From D towards DQG, one inequality at a time: quartet SiC⁺, (7e, 8o)

The bond length is set to 1.82 Å. H is the Coulomb Hamiltonian of 7 electrons in the 8 natural orbitals of a ⁴A₂ CASSCF/cc-pVTZ solution, with 6 inner orbitals (4 a₁, 1 b₁, 1 b₂) kept full. This finite model is defined by its integrals in double precision, and its lower bounds say nothing about the continuum.

Orbitals (C2v labels; main atomic weights):
1 (a₁): σ; C 2s 49%, Si 3s 27%
2 (a₁): σ*; Si 3s 61%, Si 3p 20%
3 (a₁): σ on C; C 2p 65%, C 2s 20%
4 (b₁), 5 (b₂): π; C 2p 76%, Si 3p 23%
6 (b₁), 7 (b₂): π*; Si 3p 73%, C 2p 23%
8 (a₁): σ*; Si 3p 50%, C 2p 22%

The determinant Φ with occupations |22111000⟩ and unpaired spins up lies at −326.3544 hartree. E is H's lowest quartet eigenvalue, in millihartree (mEh) from there, and −E will be called the correlation energy. Starting from the D lower bound, how much does each short violated inequality of type Q or G buy?

Energy bounds are rounded outwards (lower ones down, upper ones up). The gaps and percentages that follow come from the printed numbers.

⟨H⟩ is linear in the one- and two-electron density matrices (the moments), so its minimum under conditions that every state obeys is a lower bound, here certified in interval arithmetic. The minimizing moments are called the optimum. With annihilators a, occupations n = a†a and their total N, ⟨B†B⟩ ≥ 0 for any linear combination B of monomials aa (D), a†a† (Q) or a†a (G). With S_z = S = 3/2, the sum rules are ⟨X(N↑ − 5)⟩ = ⟨X(N↓ − 2)⟩ = ⟨XS₊⟩ = 0 for X = 1 or a†a.

Full CI (352 ⁴A₂ functions) gives a state Ψ with the leading weights |22111000⟩ 0.912, |21201100⟩ 0.011, |21210010⟩ 0.011, |20111200⟩ 0.011, |20111020⟩ 0.011, |22100110⟩ 0.0045 and occupations 1.975, 1.907, 1.014, 0.985, 0.985, 0.055, 0.055, 0.024. Ψ proves E ≤ −72.45 and is numerically exact, so a lower bound's gap to that is its own slack. D gives E ≥ −2748.6, a gap of 3694% of the correlation energy, and DQG gives E ≥ −84.53 (17%, in 0.5 s). Each step below finds a few monomials that expose a violation in the last optimum, imposes the condition on all their combinations (a small block of its matrix), and minimizes again. Progress is given as a share of the way from D to DQG. Moments are uncertified, and those of the D optimum include the occupations 2.952, 3.346, 0.308, 0.046, 0.046, 0.046, 0.046, 0.209.

Step 1. The optimum violates G on orbitals 1 [σ] and 2 [σ*]. For B = a†₂↑a₁↑, B†B = n₁↑(1−n₂↑) = n₁↑ − n₁↑n₂↑ has the mean 0.032 in Ψ, but −6.352 in that optimum. Then E ≥ −2281.5, up by 467.1, and 18% of the way.

Step 2. The optimum violates G on orbitals 1 [σ] and 3 [σ on C]. For B = a†₁↑a₃↑, B†B = (1−n₁↑)n₃↑ = n₃↑ − n₁↑n₃↑ has the mean 0.007 in Ψ, but −3.219 in that optimum. Then E ≥ −2207.1, up by 74.4, and 20% of the way.

Step 3. The optimum violates G on orbitals 2 [σ*] and 3 [σ on C]. For B = a†₂↑a₃↑, B†B = (1−n₂↑)n₃↑ = n₃↑ − n₂↑n₃↑ has the mean 0.031 in Ψ, but −1.350 in that optimum. Then E ≥ −2179.8, up by 27.3, and 21% of the way.

Step 4. The optimum violates G on orbitals 1 [σ] and 4 [π]. For B = a†₁↑a₄↑, B†B = (1−n₁↑)n₄↑ = n₄↑ − n₁↑n₄↑ has the mean 0.006 in Ψ, but −1.406 in that optimum. Then E ≥ −2167.3, up by 12.5, and 22% of the way.

Step 5. The optimum violates G on orbitals 1 [σ] and 5 [π]. For B = a†₁↑a₅↑, B†B = (1−n₁↑)n₅↑ = n₅↑ − n₁↑n₅↑ has the mean 0.006 in Ψ, but −2.655 in that optimum. Then E ≥ −1997.0, up by 170.3, and 28% of the way.

Step 6. The optimum violates G on orbitals 2 [σ*] and 3 [σ on C]. Take B₁ = a†₃↑a₂↓ and B₂ = a†₂↑a₂↓.
rounded mean of | Ψ | after step 5
B₁†B₁ = n₂↓(1−n₃↑) = n₂↓ − n₂↓n₃↑ | 0.006 | −0.121
B₂†B₂ = (1−n₂↑)n₂↓ = n₂↓ − n₂↑n₂↓ | 0.007 | −0.304
B₁†B₂ = −n₂↓a†₂↑a₃↑ | 0.001 | 0.957
The last column's −0.304 for B₂ is already impossible, and the cross term makes it worse. For B = B₁ − B₂, ⟨B†B⟩ = −0.121 − 0.304 − 2×0.957 = −2.339, against 0.011 in Ψ. Then E ≥ −1950.2, up by 46.8, and 30% of the way.

Step 7. The optimum violates G on orbitals 1 [σ] and 2 [σ*]. For B = a†₁↑a₂↓, B†B = (1−n₁↑)n₂↓ = n₂↓ − n₁↑n₂↓ has the mean 0.004 in Ψ, but −1.292 in that optimum. Then E ≥ −1931.6, up by 18.6, and 31% of the way.

Step 8. The optimum violates G on orbitals 1 [σ] and 3 [σ on C]. Take B₁ = a†₃↑a₁↓ and B₂ = a†₁↑a₁↓.
rounded mean of | Ψ | after step 7
B₁†B₁ = n₁↓(1−n₃↑) = n₁↓ − n₁↓n₃↑ | 0.011 | 0.098
B₂†B₂ = (1−n₁↑)n₁↓ = n₁↓ − n₁↑n₁↓ | 0.004 | −0.036
B₁†B₂ = −n₁↓a†₁↑a₃↑ | −0.001 | 0.785
The last column's −0.036 for B₂ is already impossible, and the cross term makes it worse. For B = B₁ − B₂, ⟨B†B⟩ = 0.098 − 0.036 − 2×0.785 = −1.508, against 0.017 in Ψ. Then E ≥ −1905.1, up by 26.5, and 32% of the way.

Step 9. The optimum violates G on orbitals 1 [σ] and 2 [σ*]. For B = a†₂↑a₁↓, B†B = n₁↓(1−n₂↑) = n₁↓ − n₁↓n₂↑ has the mean 0.025 in Ψ, but −0.856 in that optimum. Then E ≥ −1867.8, up by 37.3, and 33% of the way.

Step 10. The optimum violates G on orbitals 2 [σ*], 4 [π] and 6 [π*]. Take B₁ = a†₂↑a₆↑ and B₂ = a†₂↑a₄↑.
rounded mean of | Ψ | after step 9
B₁†B₁ = (1−n₂↑)n₆↑ = n₆↑ − n₂↑n₆↑ | 0.015 | −0.151
B₂†B₂ = (1−n₂↑)n₄↑ = n₄↑ − n₂↑n₄↑ | 0.031 | −0.176
B₁†B₂ = (1 − n₂↑)a†₆↑a₄↑ | −0.001 | −0.681
The last column's −0.176 for B₂ is already impossible, and the cross term makes it worse. For B = B₁ + B₂, ⟨B†B⟩ = −0.151 − 0.176 − 2×0.681 = −1.689, against 0.044 in Ψ. Then E ≥ −1867.5, up by 0.3, and 33% of the way.

Some later steps, taken in the same way:
step | type | the block's lowest eigenvalue | E ≥ | of the way | gap over −E
15 | Q | −0.73 | −1678.5 | 40% | 2217%
20 | G | −0.64 | −1604.3 | 43% | 2114%
30 | Q | −0.42 | −1526.5 | 46% | 2007%
40 | G | −0.39 | −1390.5 | 51% | 1819%

At step 10, withdrawing the block of step 1, 2, 3, 4, 5, 6, 7, 8, 9 or 10 would cost 276.7, 94.3, 13.4, 85.6, 150.5, 40.7, 77.2, 51.9, 36.7 or 0.3 mEh. After step 40, the whole matrices still have an eigenvalue of −0.74 in Q and −2.6 in G.